The low levels of Be₄He₂H₄²³⁺ as a piece of the honeycomb lattice

Nuclei 1–10, of charges 4, 4, 1, 1, 1, 4, 1, 4, 2, 2, are fixed in the xy plane at (0,1), (0,3), (2,1), (2,3), (3,2), (5,0), (5,2), (5,4), (6,1) and (6,3), with x in units of 0.25 and y in units of 0.25√3. An electron in ℝ³, at distances r₁, …, r₁₀ from them, has H = −½Δ − 4/r₁ − 4/r₂ − 1/r₃ − 1/r₄ − 1/r₅ − 4/r₆ − 1/r₇ − 4/r₈ − 2/r₉ − 2/r₁₀ in atomic units. Which levels lie below −21.78, and in what order?

Bounds are rounded outwards (lower ones down, upper ones up). Gaps come from the printed bounds.

The point group C₂v makes the sites within {1,2}, {3,4}, {6,8} and {9,10} equivalent. Its 4 symmetry sectors are named here by a function that belongs to each, about the centroid, (s) being the invariant one. The second level of (s) is called 2(s). One s orbital on each of the 10 sites spans 6×(s) and 4×(y), and the 30 p orbitals span 10×(s), 10×(y), 6×(z) and 4×(yz).

The table gives the distances Rᵢⱼ and, from their unrounded values, the potential of the other charges Zⱼ and ⟨H⟩ (rounded up) in each nucleus's own 1s orbital.
site | to 1,2 | to 3,4 | to 5 | to 6,8 | to 7 | to 9,10 | Σ Zⱼ/Rᵢⱼ | 1s energy
1 | 0.866 | 0.5, 1 | 0.866 | 1.32, 1.80 | 1.32 | 1.5, 1.73 | 17.3 | −25.1
3 | 0.5, 1 | 0.866 | 0.5 | 0.866, 1.5 | 0.866 | 1, 1.32 | 27.1 | −17.5
5 | 0.866 (×2) | 0.5 (×2) | – | 1 (×2) | 0.5 | 0.866 (×2) | 27.9 | −18.3
6 | 1.32, 1.80 | 0.866, 1.5 | 1 | 1.73 | 0.866 | 0.5, 1.32 | 17.0 | −24.8
7 | 1.32 (×2) | 0.866 (×2) | 0.5 | 0.866 (×2) | – | 0.5 (×2) | 27.6 | −17.7
9 | 1.5, 1.73 | 1, 1.32 | 0.866 | 0.5, 1.32 | 0.5 | 0.866 | 23.2 | −22.0

By Birman–Schwinger, the levels below −(6.6)²/2 are as many as the eigenvalues above 6.6 of Σ ZᵢPᵢₙ/n, where Zᵢ is site i's charge and Pᵢₙ projects on its shell n of Sturmians (hydrogen orbitals with exponent 6.6) in the inner product of −½Δ + 21.78. Past shell N, replacing 1/n by 0 can only lower that count, and by 1/(N+1) only raise it. The larger count is finite once 24/(N+1) < 6.6, from N = 3 on. Interval arithmetic gives these numbers of levels in each sector, and of states in all:
N | (s) | (y) | others | states | time
2 | ≥0 | ≥0 | ≥0 | ≥0 | 6 ms
3 | 0–13 | 0–11 | 0–5 | 0–29 | 20 ms
4 | 1–5 | 0–4 | 0 | 1–9 | 30 ms
6 | 2–4 | 1–2 | 0 | 3–6 | 0.1 s
8 | 2–3 | 2 | 0 | 4–5 | 0.4 s
9 | 3 | 2 | 0 | 5 | 1.0 s
So exactly 5 states, not counting spin, lie below −21.78.

Moving the exponent from 6.6 until a count changes encloses each level E.
level | N=4 (0.1 s) | N=6 (0.2 s) | N=9 (1.7 s) | functions | last gap/(−E)
1(s) | [−33.9, −22.1] | [−28.9, −26.3] | [−27.94, −27.43] | 850 | 2%
2(s) | [−33.6, −18.2] | [−28.1, −23.5] | [−26.68, −25.79] | 850 | 3%
3(s) | [−27.1, −14.0] | [−24.3, −18.9] | [−23.0, −21.8] | 850 | 6%
1(y) | [−33.8, −17.8] | [−27.9, −22.7] | [−26.3, −25.1] | 800 | 5%
2(y) | [−32.9, −15.2] | [−26.8, −19.6] | [−24.8, −23.2] | 800 | 7%
Of 6 pairs of levels in different sectors, these columns order 0, 0 and 5. N = 9 proves 1(s) < (2(s), 1(y), overlapping) < 2(y) < 3(s).

The counts are also what Lehmann's method needs. If (H−λ)(H+21.78) is negative on the span of m independent trial functions of a sector, the top m of its counted levels lie above λ. With Ritz's upper bounds, even-tempered s, p, d and f Gaussians of that symmetry give
1(s) in [−27.73208, −27.73174], 2(s) in [−26.32442, −26.32398] and 3(s) in [−22.5453, −22.5436] (578 functions, 79 s);
1(y) in [−25.85373, −25.85343] and 2(y) in [−24.18002, −24.17963] (492 functions, 70 s).
Taking the better of each pair of bounds, 1(s) < 2(s) < 1(y) < 2(y) < 3(s).

The first excitation, to 2(s), costs between 1.40 and 1.41.

With all lengths times 2, N = 9 gives 1(s) in [−19.4, −14.7], 2(s) in [−19.3, −14.2], 1(y) in [−19.4, −13.9], 2(y) in [−19.2, −13.6] and 3(s) in [−14.5, −13.1]. These enclosures don't show that any pair changes order.